Whole electrons as constraints: P₂⁻ as its bond stretches, (7e, 6o)

The bond length is set to r = 1.98, 4, 5 and 6.3 Å. At each point H is the Coulomb Hamiltonian of 7 electrons in the 6 active orbitals of a ²B₂g CASSCF/cc-pVDZ solution, with 12 inner orbitals (4 ag, 1 b₂g, 1 b₃g, 4 b₁u, 1 b₂u, 1 b₃u) kept full. This finite model is defined by its integrals in double precision, and its lower bounds say nothing about the continuum.

The active orbitals are rotated to diagonalize their Löwdin population on one side of the bond, A (P1), assigned to A if that exceeds ½, and made natural within each side. At 6.3 Å, A has orbitals 1, 2 and 3 of these (D2h labels; each is a mixture of the two symmetries shown):
1 (b₂g/b₃u): P1 3pπ
2 (ag/b₁u): P1 3pσ
3 (b₃g/b₂u): P1 3pπ
4 (b₂g/b₃u): P2 3pπ
5 (ag/b₁u): P2 3pσ
6 (b₃g/b₂u): P2 3pπ

E(r) is H's lowest doublet eigenvalue, in millihartree (mEh) from −681.511 hartree, and the stretching energy is E(6.3 Å) − E(1.98 Å). Do the density-matrix lower bounds share out fractions of an electron, and what does it buy to forbid that?

Energy bounds are rounded outwards (lower ones down, upper ones up). The gaps and percentages that follow come from the printed numbers.

⟨H⟩ is linear in the one- and two-electron density matrices (the moments), so its minimum under conditions that every state obeys is a lower bound, here certified in interval arithmetic. The minimizing moments are called the optimum. With annihilators a, occupations n = a†a and their total N, ⟨B†B⟩ ≥ 0 for any linear combination B of monomials aa (D), a†a† (Q) or a†a (G). For aaa (T1) or a†aa (T2), the three-electron terms cancel in ⟨B†B + BB†⟩ ≥ 0. With S_z = S = 1/2, the sum rules are ⟨X(N↑ − 4)⟩ = ⟨X(N↓ − 3)⟩ = ⟨XS₊⟩ = 0 for X = 1 or a†a.

A count K, meaning a sum of occupations with integer coefficients, has integer eigenvalues, so ⟨(K − j)(K − j − 1)⟩ ≥ 0 for every whole j. This cut is linear in the moments. It says that if ⟨K⟩ has the fractional part f, then K's variance is at least f(1 − f), where G only asks for 0.

Full CI gives a numerically exact trial state Ψ, and a stretching energy of 150.989 mEh. Each lower bound below is followed by its gap to the trial energy, as a share of that. N_A counts the active electrons on A, and is listed by its mean and variance (rounded and uncertified). A ! marks a variance that no state could have.
r | E ≤ | N_A in Ψ | E ≥ by DQG | its N_A | E ≥ by DQG+T1+T2 | its N_A
1.98 Å | 0.109 | 3.500, 0.660 | −2.89 (2.0%) | 3.500, 0.626 | −0.104 (0.14%) | 3.500, 0.656
4 Å | 140.55 | 3.500, 0.257 | 95.4 (30%) | 3.500, 0.028 ! | 97.5 (29%) | 3.500, 0.024 !
5 Å | 149.615 | 3.500, 0.251 | 93.9 (37%) | 3.500, 0.002 ! | 94.3 (37%) | 3.500, 0.002 !
6.3 Å | 151.098 | 3.500, 0.250 | 89.5 (41%) | 3.500, 0.000 ! | 89.8 (41%) | 3.500, 0.000 !
So at 6.3 Å, DQG and DQG+T1+T2 share the charge between the sides as no state or mixture of states could.

At 6.3 Å, Ψ has the leading weights |211111⟩ 0.500, |111211⟩ 0.500 (digits are occupations), and the mean occupations 1.50, 1.00, 1.00, 1.50, 1.00, 1.00. The DQG optimum has 1.38, 1.06, 1.06, 1.38, 1.06, 1.06. Another doublet lies within 1 mEh of Ψ, so a difference in occupations need not be an error. A search over coefficients 0 and ±1 now adds, at first one at a time, cuts that are violated by over 0.001 (n with no arrow counts both spins). Each line describes the optimum under the cuts above it, only the first few are shown, and a sum marked ≈ was taken before rounding. From DQG, each line's cut is the best of up to six tried, except an opening one for N_A.

From DQG, where E ≥ 89.5:
K = N_A = n₁ + n₂ + n₃ has the mean 1.380 + 1.060 + 1.060 ≈ 3.500 and, from its terms' variances and covariances, the variance 0.236 + 0.056 + 0.056 + 2(−0.115 − 0.115 + 0.056) ≈ 0.000, below 0.500×0.500 = 0.250 (in Ψ, 3.500 and 0.250). Imposing ⟨(K − 3)(K − 4)⟩ ≥ 0 gives E ≥ 151.064, with 99.9% of the gap closed.
K = n₁ + n₄ has the mean 2.9958 and the variance 0.0003, below 0.9958×0.0042 = 0.0042 (in Ψ, 3.0000 and 0.0001). Imposing ⟨(K − 2)(K − 3)⟩ ≥ 0 gains next to nothing.

From DQG+T1+T2, where E ≥ 89.8:
K = N_A = n₁ + n₂ + n₃ has the mean 3.500 and the variance 0.000, below 0.500×0.500 = 0.250 (in Ψ, 3.500 and 0.250). Imposing ⟨(K − 3)(K − 4)⟩ ≥ 0 gives E ≥ 151.087, with 99.98% of the gap closed.

At 4 Å, the orbitals are 1 [P1 3pπ, b₂g/b₃u], 2 [P1 3pσ, ag/b₁u], 3 [P1 3pπ, b₃g/b₂u], 4 [P2 3pπ, b₂g/b₃u], 5 [P2 3pσ, ag/b₁u] and 6 [P2 3pπ, b₃g/b₂u], with the first 3 on A. Ψ has the leading weights |211111⟩ 0.442, |111211⟩ 0.442, |121201⟩ 0.052, |201121⟩ 0.052, and the mean occupations 1.50, 1.00, 1.00, 1.50, 1.00, 1.00. The DQG optimum has 1.27, 1.06, 1.17, 1.27, 1.06, 1.17.

From DQG, where E ≥ 95.4:
K = N_A = n₁ + n₂ + n₃ has the mean 1.272 + 1.060 + 1.168 ≈ 3.500 and, from its terms' variances and covariances, the variance 0.202 + 0.086 + 0.144 + 2(−0.056 − 0.141 − 0.005) ≈ 0.028, below 0.500×0.500 = 0.250 (in Ψ, 3.500 and 0.257). Imposing ⟨(K − 3)(K − 4)⟩ ≥ 0 gives E ≥ 131.24, with 79% of the gap closed.
K = n₁ + n₃ has the mean 2.447 and the variance 0.146, below 0.447×0.553 = 0.247 (in Ψ, 2.496 and 0.255). Imposing ⟨(K − 2)(K − 3)⟩ ≥ 0 gives E ≥ 131.59, with 80% of the gap closed so far.
K = n₄ + n₆ has the mean 2.462 and the variance 0.184, below 0.462×0.538 = 0.249 (in Ψ, 2.496 and 0.255). Imposing ⟨(K − 2)(K − 3)⟩ ≥ 0 gives E ≥ 131.75, with 81% of the gap closed so far.
K = n₂ + n₅ has the mean 2.079 and the variance 0.039, below 0.079×0.921 = 0.073 (in Ψ, 2.008 and 0.016). Imposing ⟨(K − 2)(K − 3)⟩ ≥ 0 gives E ≥ 131.85, with 81% of the gap closed so far.

From DQG+T1+T2, where E ≥ 97.5:
K = N_A = n₁ + n₂ + n₃ has the mean 3.500 and the variance 0.024, below 0.500×0.500 = 0.250 (in Ψ, 3.500 and 0.257). Imposing ⟨(K − 3)(K − 4)⟩ ≥ 0 gives E ≥ 134.05, with 85% of the gap closed.
K = n₁ + n₃ has the mean 2.476 and the variance 0.162, below 0.476×0.524 = 0.249 (in Ψ, 2.496 and 0.255). Imposing ⟨(K − 2)(K − 3)⟩ ≥ 0 gives E ≥ 134.47, with 86% of the gap closed so far.

The lower bounds after up to 31 such cuts each (at most 12 a round), with the share of each gap that the cut for N_A alone closes, and that all of them close (– if the search found none violated by over 0.001 at the start, or there was no gap):
r | DQG and cuts | N_A alone | all cuts | DQG+T1+T2 and cuts | N_A alone | all cuts
1.98 Å | −2.84 (2.0%) | – | 1.7% | −0.104 (0.14%) | – | –
4 Å | 131.94 (5.7%) | 79% (E ≥ 131.24) | 81% | 134.74 (3.8%) | 85% (E ≥ 134.05) | 87%
5 Å | 148.448 (0.77%) | 98% (E ≥ 148.248) | 98% | 148.936 (0.45%) | 99% (E ≥ 148.909) | 99%
6.3 Å | 151.067 (0.021%) | 99.9% (E ≥ 151.064) | 99.9% | 151.087 (0.0073%) | 99.98% (E ≥ 151.087) | 99.98%

At 6.3 Å, DQG with cuts (3.1 s, the whole search included) is tighter than DQG+T1+T2 without (1.1 s). In this orbital space the stretching energy is at least 89.5 − 0.109 = 89.391 mEh by DQG, and at least 151.087 − 0.109 = 150.978 by DQG+T1+T2 and cuts.